# A lower bound from local energies: 5 electrons in 5 orbitals of the cyclopropyl radical with its C1–C2 bond stretched to 2.10 Å

The cyclopropyl radical (C₃H₅, SMILES C1C[CH]1, with its heavy atoms numbered from the left), with its C1–C2 bond stretched from 1.52 to 2.10 Å. Bond lengths in Å: C2–C3, C1–C3 1.33. We keep 5 electrons in 5 atom-centred combinations of ROHF/cc-pVDZ orbitals of the doublet, and freeze the other 18. They are 1 = sp(C2→C3), 2 = sp(C3→C2), 3 = p(C1), 4 = p(C2), 5 = p(C3). Only the Coulomb integrals (pp|qq) and the larger exchange integrals (pq|pq) are kept, and the mean field of the others is included in h.

H = Σ h_pq E_pq + ½ Σ (pq|rs) (E_pq E_rs − δ_qr E_ps), where E_pq = a†_p↑ a_q↑ + a†_p↓ a_q↓. It is defined by these rounded integrals, in units of 10 millihartree, with h_pq = h_qp and (pq|rs) = (qp|rs) = (rs|pq). Any others are zero.
h11 = −218, h22 = −225, h33 = −146, h44 = −184, h55 = −195, h12 = −60, h34 = −3, h35 = −13, h45 = −13
(11|11) = 84, (11|22) = 56, (11|33) = 26, (11|44) = 58, (11|55) = 39, (22|22) = 85, (22|33) = 31, (22|44) = 39, (22|55) = 58, (33|33) = 55, (33|44) = 23, (33|55) = 31, (44|44) = 55, (44|55) = 31, (55|55) = 54
(14|14) = 7, (25|25) = 6

Proved bounds are rounded outwards, and the gaps between them come from the printed numbers. Means, estimates and other approximate numbers below are rounded one at a time, so a list of them can miss its exact total in the last digit, and one that shows as zero may just be small. The bounds and gains that are used to compare choices come from unrounded coefficients, so a proof with rounded ones can differ from them. Choices that are combined are tuned again together, so their gains do not simply add.

The aim is to bound the lowest energy E with three up and two down electrons from below, using only a guess at the sizes of the ground state's amplitudes.

## A trial state

For an upper bound use a Gutzwiller state ψ. Start from the determinant with these molecular orbitals, given as unnormalized combinations of orbitals 1 to 5:
two electrons in each of (1, 1, 0, 0, 0) and (0, 0, 10, 10, 9)
one up electron in (0, 0, 1, −1, 0)
Expand it in occupations of the original orbitals, and multiply each term by g_p for every doubly occupied p, with g = (0.9, 0.9, 0.4, 0.4, 1).
Let z1 be the number of electrons in orbital 1 minus one, m1 its up electrons minus its down electrons, and so on. Summing exactly over the determinants of ψ gives, after rounding,
⟨z⟩ ≈ (0.00, 0.00, 0.00, 0.00, 0.00)
⟨z²⟩ ≈ (0.45, 0.45, 0.20, 0.20, 0.34)
The off-diagonal elements of h contribute −152.545 to its energy and the rest of H −560.786, both rounded up, so E ≤ −713.33.

## One square for each pair of determinants

Choose any positive number u_I for each determinant I. If H connects I and J by the element t, take the vector v = u_J |I⟩ ± u_I |J⟩, with the sign of t. The nonnegative operator |t| v v†/(u_I u_J) has that same element, and has |t| u_J/u_I and |t| u_I/u_J on its diagonal. Subtracting one of these for every such pair leaves a diagonal operator, with the values
e_I = H_II − Σ_J |H_IJ| u_J/u_I, summed over J ≠ I.
So E is at least the lowest of these local energies, which is Barta's inequality. The off-diagonal elements of H are the h_pq, for an electron that moves between p and q, and the exchange integrals (pq|pq), for two opposite spins that change places or a pair that moves. Measure the local energies from −589, the lowest H_II, and write a determinant by what each orbital holds.

Taking every u = 1 gives Gershgorin's bound.

The lowest local energies are those of these determinants, and of any with the same sum:
|↑↓↑↑↓⟩: 0 − 2·60 − 4·13 = −172
|↓↑↑↑↓⟩: 13 − 2·60 − 4·13 − 7 − 6 = −172
|↑↓↑↓↑⟩: 13 − 2·60 − 2·13 − 7 − 2·3 − 6 = −152
So E ≥ −589 − 172 = −761. The mean local energy, weighted by u², is about −70.80.
That mean is the energy of u itself when the signs are ignored, so no choice of u can give a bound above it.

## Improving the guess

Raising u for a determinant raises its own local energy and lowers its neighbours'. So u should grow where the local energy is lowest. Take u to be a product of factors g^f, like a Jastrow factor, where each f is a simple function of the occupations. These are the families to try:
- each orbital's charge: z1, z2, z3, z4, z5
- Gutzwiller factors: z1², z2², z3², z4², z5²
- each orbital's spin: m1, m2, m3, m4, m5
- spins across the strong hops: m1 m2
- charges across the strong hops: z1 z2
- both ends of a strong hop charged: z1² z2²
- other pairs of charges: z1 z4, z1 z5, z2 z3, z2 z4, z2 z5
- other coupled spins: m1 m4, m2 m5, m3 m4, m3 m5, m4 m5
A family is promising if it accounts for much of the variation in the local energy. So each round shows the share of its variance, weighted by u², that a least-squares fit gains from the family. But the bound depends only on the lowest local energies, so a family helps only if it tells those determinants from their neighbours. The last column is the lowest local energy with that family added, when all the g are tuned to make it highest (computed, not proved). We take the best by that column, for up to four rounds. After each choice we tune the g with a preference for values near 1, round them, and then adjust them in steps of 0.01 to raise the bound. That preference, as well as the rounding, can leave the bound below the value in the table.

## Round 1

| family | share of the variance | lowest local energy |
| --- | --- | --- |
| each orbital's charge | 2% | −172.0 |
| Gutzwiller factors | 12% | −151.4 |
| each orbital's spin | 5% | −159.7 |
| spins across the strong hops | 42% | −161.5 |
| charges across the strong hops | 30% | −162.6 |
| both ends of a strong hop charged | 0% | −161.5 |
| other pairs of charges | 39% | −172.0 |
| other coupled spins | 10% | −154.6 |

Take Gutzwiller factors. Tuning, rounding and adjusting the g gives
u = 0.97^(z1²) · 0.97^(z2²) · 0.51^(z3²) · 0.83^(z4²) · 1.11^(z5²)

The lowest local energies are those of these determinants, and of any with the same sum, where the ratios are shown rounded:
|↑↓↑↑↓⟩: 0 − 120·0.941 − 26·0.921 − 26·0.566 ≈ −151.58
|↓↑↑↑↓⟩: 13 − 120·0.941 − 26·0.921 − 26·0.566 − 13·1.000 ≈ −151.58
|20↑02⟩: 25 − 120·1.0628 − 26·1.0854 − 13·1.0000 − 13·0.4595 − 3·0.6145 ≈ −151.57
So E ≥ −589 − 151.59 = −740.59. The mean local energy, weighted by u², is about −75.73.

## Round 2

| family | share of the variance | lowest local energy |
| --- | --- | --- |
| each orbital's charge | 3% | −150.2 |
| each orbital's spin | 5% | −147.6 |
| spins across the strong hops | 47% | −151.4 |
| charges across the strong hops | 39% | −146.6 |
| both ends of a strong hop charged | 9% | −151.4 |
| other pairs of charges | 47% | −136.9 |
| other coupled spins | 9% | −146.5 |

Take other pairs of charges. Tuning, rounding and adjusting the g gives
u = 0.83^(z1²) · 1.06^(z2²) · 0.6^(z3²) · 0.6^(z4²) · 1.02^(z5²) · 1.3^(z1 z4) · 1.62^(z1 z5) · 1.34^(z2 z3) · 1.96^(z2 z4) · 2.06^(z2 z5)

The lowest local energies are those of these determinants, and of any with the same sum, where the ratios are shown rounded:
|↑↓↑↑↓⟩: 0 − 120·0.8798 − 52·0.6120 ≈ −137.40
|↓↑↑↑↓⟩: 13 − 120·0.8798 − 52·0.6120 − 13·1.0000 ≈ −137.40
|02↑02⟩: 86 − 120·1.34765 − 26·1.93735 − 13·0.61987 − 3·1.12514 ≈ −137.52
So E ≥ −589 − 137.53 = −726.53. The mean local energy, weighted by u², is about −88.51.

## Round 3

| family | share of the variance | lowest local energy |
| --- | --- | --- |
| each orbital's charge | 1% | −135.5 |
| each orbital's spin | 10% | −132.4 |
| spins across the strong hops | 63% | −136.9 |
| charges across the strong hops | 0% | −136.9 |
| both ends of a strong hop charged | 0% | −136.9 |
| other coupled spins | 13% | −131.9 |

Take other coupled spins. Tuning, rounding and adjusting the g gives
u = 0.92^(z1²) · 0.96^(z2²) · 0.85^(z3²) · 0.82^(z4²) · 1.45^(z5²) · 1.44^(z1 z4) · 1.54^(z1 z5) · 1.24^(z2 z3) · 2.01^(z2 z4) · 1.82^(z2 z5) · 1.02^(m2 m5) · 0.74^(m3 m4) · 0.57^(m3 m5) · 0.61^(m4 m5)

The lowest local energies are those of these determinants, and of any with the same sum, where the ratios are shown rounded:
|↑↓↑↑↓⟩: 0 − 120·0.86588 − 26·0.56775 − 26·0.54772 ≈ −132.91
|↑↓↓↑↑⟩: 6 − 120·0.901 − 26·0.869 − 6·0.873 − 6·0.482 ≈ −132.84
|20↑02⟩: 25 − 120·0.9586 − 13·1.5155 − 13·0.8992 − 13·0.5587 − 3·0.9209 − 13·0.1044 ≈ −132.81
So E ≥ −589 − 132.91 = −721.91. The mean local energy, weighted by u², is about −88.59.

## Round 4

| family | share of the variance | lowest local energy |
| --- | --- | --- |
| each orbital's charge | 1% | −130.4 |
| each orbital's spin | 48% | −129.6 |
| spins across the strong hops | 48% | −129.8 |
| charges across the strong hops | 0% | −131.9 |
| both ends of a strong hop charged | 0% | −131.9 |

Take each orbital's spin. Tuning, rounding and adjusting the g gives
u = 0.91^(z1²) · 0.98^(z2²) · 0.93^(z3²) · 1.06^(z4²) · 1.58^(z5²) · 1.39^(z1 z4) · 1.56^(z1 z5) · 1.31^(z2 z3) · 2.05^(z2 z4) · 1.93^(z2 z5) · 1.02^(m1 m4) · 1.02^(m2 m5) · 0.55^(m3 m4) · 0.49^(m3 m5) · 0.43^(m4 m5) · 0.62^(m1) · 0.62^(m2) · 1.32^(m3) · 1.51^(m4) · 1.3^(m5)

The lowest local energies are those of these determinants, and of any with the same sum, where the ratios are shown rounded:
|↑↓↑↑↓⟩: 0 − 120·0.8572 − 26·0.5435 − 26·0.5309 ≈ −130.80
|↑↓0↑2⟩: 22 − 60·0.925776 − 60·0.825712 − 13·1.839877 − 13·1.048429 − 13·0.555156 − 3·0.976832 ≈ −130.78
|00↑22⟩: 26 − 13·10.2272 − 13·1.3323 − 3·2.1831 ≈ −130.82
So E ≥ −589 − 130.83 = −719.83. The mean local energy, weighted by u², is about −111.79.

## Where the slack is

The bound is about 6.50 below the upper bound. In ψ the squares account for 3.85 of that, and local energies above the lowest for 2.65. A perfect u would give about −716.71 (computed, not proved), which is the lowest energy if every off-diagonal element of H is made negative. The rest of the way to E is the price of ignoring the signs, which can't all be favourable around every loop of moves.

## Result

So −719.83 ≤ E ≤ −713.33 is proved for this Hamiltonian. The window is 6.50 wide (about 65 millihartree). Diagonalizing in floating point gives E ≈ −714.29, which isn't part of the proof.

# The same method for 5 electrons in 5 orbitals of the cyclopropyl radical with its C1–C2 bond stretched to 2.30 Å

The cyclopropyl radical (C₃H₅, SMILES C1C[CH]1, with its heavy atoms numbered from the left), with its C1–C2 bond stretched from 1.52 to 2.30 Å. Bond lengths in Å: C2–C3, C1–C3 1.35. We keep 5 electrons in 5 atom-centred combinations of ROHF/cc-pVDZ orbitals of the doublet, and freeze the other 18. They are 1 = sp(C2→C3), 2 = sp(C3→C2), 3 = p(C1), 4 = p(C2), 5 = p(C3). Only the Coulomb integrals (pp|qq) and the larger exchange integrals (pq|pq) are kept, and the mean field of the others is included in h.

H = Σ h_pq E_pq + ½ Σ (pq|rs) (E_pq E_rs − δ_qr E_ps), where E_pq = a†_p↑ a_q↑ + a†_p↓ a_q↓. It is defined by these rounded integrals, in units of 10 millihartree, with h_pq = h_qp and (pq|rs) = (qp|rs) = (rs|pq). Any others are zero.
h11 = −216, h22 = −224, h33 = −141, h44 = −181, h55 = −195, h12 = −59, h34 = −2, h35 = −12, h45 = −12
(11|11) = 84, (11|22) = 55, (11|33) = 24, (11|44) = 58, (11|55) = 39, (22|22) = 85, (22|33) = 30, (22|44) = 38, (22|55) = 58, (33|33) = 55, (33|44) = 22, (33|55) = 31, (44|44) = 55, (44|55) = 31, (55|55) = 55
(14|14) = 6, (25|25) = 6

The aim is to bound the lowest energy E with three up and two down electrons from below, using only a guess at the sizes of the ground state's amplitudes.

## A trial state

For an upper bound use a Gutzwiller state ψ. Start from the determinant with these molecular orbitals, given as unnormalized combinations of orbitals 1 to 5:
two electrons in each of (1, 1, 0, 0, 0) and (0, 0, 1, 1, 1)
one up electron in (0, 0, 1, −1, 0)
Expand it in occupations of the original orbitals, and multiply each term by g_p for every doubly occupied p, with g = (0.9, 0.9, 0.4, 0.4, 1).
Summing exactly over the determinants of ψ gives, after rounding,
⟨z⟩ ≈ (0.00, 0.00, −0.04, −0.04, 0.08)
⟨z²⟩ ≈ (0.45, 0.45, 0.20, 0.20, 0.34)
The off-diagonal elements of h contribute −147.798 to its energy and the rest of H −554.835, both rounded up, so E ≤ −702.63.

## One square for each pair of determinants

The off-diagonal elements of H are the h_pq, for an electron that moves between p and q, and the exchange integrals (pq|pq), for two opposite spins that change places or a pair that moves. Measure the local energies from −583, the lowest H_II, and write a determinant by what each orbital holds.

Taking every u = 1 gives Gershgorin's bound.

The lowest local energies are those of these determinants, and of any with the same sum:
|↑↓↑↑↓⟩: 0 − 2·59 − 4·12 = −166
|↓↑↑↑↓⟩: 12 − 2·59 − 4·12 − 2·6 = −166
|↑↓↑↓↑⟩: 12 − 2·59 − 2·12 − 2·6 − 2·2 = −146
So E ≥ −583 − 166 = −749. The mean local energy, weighted by u², is about −65.28.

## Improving the guess

Take u to be a product of factors g^f, like a Jastrow factor, where each f is a simple function of the occupations. These are the families to try:
- each orbital's charge: z1, z2, z3, z4, z5
- Gutzwiller factors: z1², z2², z3², z4², z5²
- each orbital's spin: m1, m2, m3, m4, m5
- spins across the strong hops: m1 m2
- charges across the strong hops: z1 z2
- both ends of a strong hop charged: z1² z2²
- other pairs of charges: z1 z4, z1 z5, z2 z4, z2 z5, z3 z5
- other coupled spins: m1 m4, m2 m5, m3 m4, m3 m5, m4 m5
The last column is the lowest local energy with that family added, when all the g are tuned to make it highest (computed, not proved).

## Round 1

| family | share of the variance | lowest local energy |
| --- | --- | --- |
| each orbital's charge | 1% | −166.0 |
| Gutzwiller factors | 13% | −145.3 |
| each orbital's spin | 6% | −153.8 |
| spins across the strong hops | 42% | −155.1 |
| charges across the strong hops | 29% | −156.1 |
| both ends of a strong hop charged | 0% | −155.1 |
| other pairs of charges | 31% | −157.0 |
| other coupled spins | 10% | −148.2 |

Take Gutzwiller factors. Tuning, rounding and adjusting the g gives
u = 0.96^(z1²) · 0.96^(z2²) · 0.48^(z3²) · 0.89^(z4²) · 1.12^(z5²)

The lowest local energies are those of these determinants, and of any with the same sum, where the ratios are shown rounded:
|↑↓↑↑↓⟩: 0 − 118·0.9216 − 24·0.9968 − 24·0.5376 ≈ −145.57
|↓↑↑↑↓⟩: 12 − 118·0.9216 − 24·0.9968 − 24·0.5376 − 12·1.0000 ≈ −145.57
|20↑02⟩: 25 − 118·1.0851 − 24·1.0032 − 12·1.0000 − 12·0.4286 − 2·0.5393 ≈ −145.34
So E ≥ −583 − 145.58 = −728.58. The mean local energy, weighted by u², is about −70.63.

## Round 2

| family | share of the variance | lowest local energy |
| --- | --- | --- |
| each orbital's charge | 2% | −144.2 |
| each orbital's spin | 6% | −141.8 |
| spins across the strong hops | 46% | −145.3 |
| charges across the strong hops | 38% | −140.7 |
| both ends of a strong hop charged | 9% | −145.3 |
| other pairs of charges | 48% | −131.1 |
| other coupled spins | 8% | −140.8 |

Take other pairs of charges. Tuning, rounding and adjusting the g gives
u = 0.95^(z1²) · 0.92^(z2²) · 0.47^(z3²) · 0.68^(z4²) · 0.89^(z5²) · 1.54^(z1 z4) · 1.79^(z1 z5) · 1.77^(z2 z4) · 1.72^(z2 z5) · 0.72^(z3 z5)

The lowest local energies are those of these determinants, and of any with the same sum, where the ratios are shown rounded:
|↑↓↑↑↓⟩: 0 − 118·0.874 − 24·0.605 − 24·0.581 ≈ −131.60
|0↑022⟩: 27 − 24·3.0810 − 59·0.8769 − 6·3.2041 − 4·3.4693 ≈ −131.78
|02↑02⟩: 86 − 118·1.3686 − 24·1.9764 − 12·0.5496 − 2·1.1033 ≈ −131.73
So E ≥ −583 − 131.79 = −714.79. The mean local energy, weighted by u², is about −84.37.

## Round 3

| family | share of the variance | lowest local energy |
| --- | --- | --- |
| each orbital's charge | 1% | −129.6 |
| each orbital's spin | 11% | −126.9 |
| spins across the strong hops | 64% | −131.1 |
| charges across the strong hops | 0% | −131.1 |
| both ends of a strong hop charged | 0% | −131.1 |
| other coupled spins | 13% | −126.6 |

Take other coupled spins. Tuning, rounding and adjusting the g gives
u = 0.93^(z1²) · 0.94^(z2²) · 0.72^(z3²) · 0.84^(z4²) · 1.35^(z5²) · 1.51^(z1 z4) · 1.61^(z1 z5) · 1.74^(z2 z4) · 1.55^(z2 z5) · 0.83^(z3 z5) · 1.01^(m2 m5) · 0.78^(m3 m4) · 0.57^(m3 m5) · 0.62^(m4 m5)

The lowest local energies are those of these determinants, and of any with the same sum, where the ratios are shown rounded:
|02↑↓↑⟩: 33 − 59·1.15534 − 59·1.13258 − 12·1.15157 − 12·0.80382 − 2·0.59128 − 2·0.44530 ≈ −127.53
|200↑2⟩: 47 − 118·1.10127 − 12·1.81445 − 12·1.14641 − 12·0.43148 − 2·1.11583 − 6·0.26577 ≈ −127.48
|02↑02⟩: 86 − 118·1.36916 − 12·2.32960 − 12·1.24406 − 12·0.55398 − 2·1.19000 ≈ −127.47
So E ≥ −583 − 127.53 = −710.53. The mean local energy, weighted by u², is about −84.77.

## Round 4

| family | share of the variance | lowest local energy |
| --- | --- | --- |
| each orbital's charge | 1% | −124.7 |
| each orbital's spin | 51% | −124.6 |
| spins across the strong hops | 51% | −124.8 |
| charges across the strong hops | 0% | −126.6 |
| both ends of a strong hop charged | 1% | −126.6 |

Take each orbital's spin. Tuning, rounding and adjusting the g gives
u = 0.94^(z1²) · 0.94^(z2²) · 0.77^(z3²) · 1.12^(z4²) · 1.32^(z5²) · 1.52^(z1 z4) · 1.53^(z1 z5) · 1.76^(z2 z4) · 1.48^(z2 z5) · 0.74^(z3 z5) · 1.02^(m1 m4) · 1.02^(m2 m5) · 0.56^(m3 m4) · 0.51^(m3 m5) · 0.47^(m4 m5) · 0.63^(m1) · 0.63^(m2) · 1.4^(m3) · 1.48^(m4) · 1.23^(m5)

The lowest local energies are those of these determinants, and of any with the same sum, where the ratios are shown rounded:
|02↑↑↓⟩: 33 − 59·1.1775 − 59·1.0878 − 12·0.6295 − 12·0.5340 − 12·0.4996 − 12·0.4394 ≈ −125.88
|0202↑⟩: 42 − 59·0.9970 − 59·0.9582 − 12·2.0171 − 12·1.6010 − 2·1.8356 − 2·1.7422 − 6·0.3228 ≈ −125.87
|200↑2⟩: 47 − 59·1.116644 − 59·1.073283 − 12·1.872752 − 12·1.018249 − 12·0.435934 − 2·1.178947 − 6·0.233927 ≈ −125.89
So E ≥ −583 − 125.9 = −708.9. The mean local energy, weighted by u², is about −106.54.

## Where the slack is

The bound is about 6.27 below the upper bound. In ψ the squares account for 3.15 of that, and local energies above the lowest for 3.11. Rounding accounts for the remaining 0.01. A perfect u would give about −705.17 (computed, not proved), which is the lowest energy if every off-diagonal element of H is made negative. The rest of the way to E is the price of ignoring the signs, which can't all be favourable around every loop of moves.

## Result

So −708.90 ≤ E ≤ −702.63 is proved for this Hamiltonian. The window is 6.27 wide (about 63 millihartree). Diagonalizing in floating point gives E ≈ −703.62, which isn't part of the proof.